Proving the ground-state spin of a complete bipartite graph of 2 and 6 sites as a hopping varies

The eight sites have one orbital each, and the 12 bonds are 2–3, 1–3, 1–4, 1–5, 1–6, 1–7, 1–8, 2–4, 2–5, 2–6, 2–7 and 2–8. The Hamiltonian is H = −t Σ hᵢⱼ + U Σ nᵢ↑nᵢ↓ + V Σ (nᵢ − 1)(nⱼ − 1), where hᵢⱼ = Σσ (c†ᵢσ cⱼσ + h.c.) hops along a bond. Here t = 1, U = 8 and V = 2 on the bonds, so energies are in units of t.

Let H(λ) be this Hamiltonian with the hopping on 1–3 multiplied by λ. E(S) is the finite model's lowest energy with seven electrons and total spin S. Which spin is lowest at each point of 0.2 ≤ λ ≤ 0.6?

Lower bounds are rounded down, intervals where the spin is proved are rounded inwards, and those that contain a crossing outwards. Percentages come from the printed intervals.

Values on a grid prove nothing in between, but each E is a minimum of functions linear in λ, and so is concave. It therefore lies above the chord through any two lower bounds, between their points, and below the straight line ⟨H(λ)⟩ of any one trial state, whose slope is that state's hopping energy on the scaled bonds per unit λ. The lower bounds below come from verified Cholesky factorizations (the numbers of multiplets are 2352 for S = 1/2 and 216 for S = 5/2; 14 s in all), and the lines from the lowest state at each point, rounded upwards.

λ | E(1/2) ≥ | line above E(1/2) | E(5/2) ≥ | line above E(5/2) | other spins ≥
0.2 | −4.5697 | −4.6633 + 0.4687λ | −4.5240 | −4.5395 + 0.0783λ | −4.5167
0.325 | −4.5176 | −4.6354 + 0.3627λ | −4.5176 | −4.525 + 0.0231λ | −4.4722
0.35 | −4.5088 | −4.6276 + 0.3397λ | −4.5171 | −4.521 + 0.0114λ | −4.4637
0.6 | −4.4571 | −4.4869 + 0.05λ | −4.5305 | −4.4555 − 0.1247λ | −4.3856

The lines above E(5/2) from λ = 0.35 and 0.6 meet at λ ≈ 0.481, at a height of −4.5155. The nearest rival chord, under E(1/2), is at −4.4817 there and clears both ends too, so S = 5/2 on that whole interval. Between λ = 0.2 and 0.325, the chord under E(5/2) minus the line −4.6633 + 0.4687λ above E(1/2) goes from 0.04556 to −0.0066275, which gives S = 1/2 from 0.2 up to 0.309. The points were chosen one at a time, each near the middle of a long stretch that was still open. Using every interval's chords and the lines from its two ends, they decide this much:

point added | proved | share of the range left open
0.2 and 0.6 | S = 1/2 on (0.2, 0.293); S = 5/2 on (0.42, 0.6) | 32%
0.35 | S = 1/2 on (0.2, 0.321); S = 5/2 on (0.33, 0.6) | 2.3%
0.325 | S = 1/2 on (0.2, 0.32475); S = 5/2 on (0.32533, 0.6) | 0.15%

The doublet and the sextet cross somewhere in 0.32475 ≤ λ ≤ 0.32533. At λ = 0.325 their lines' slopes are 0.3627 and 0.0231, so raising λ favours the sextet.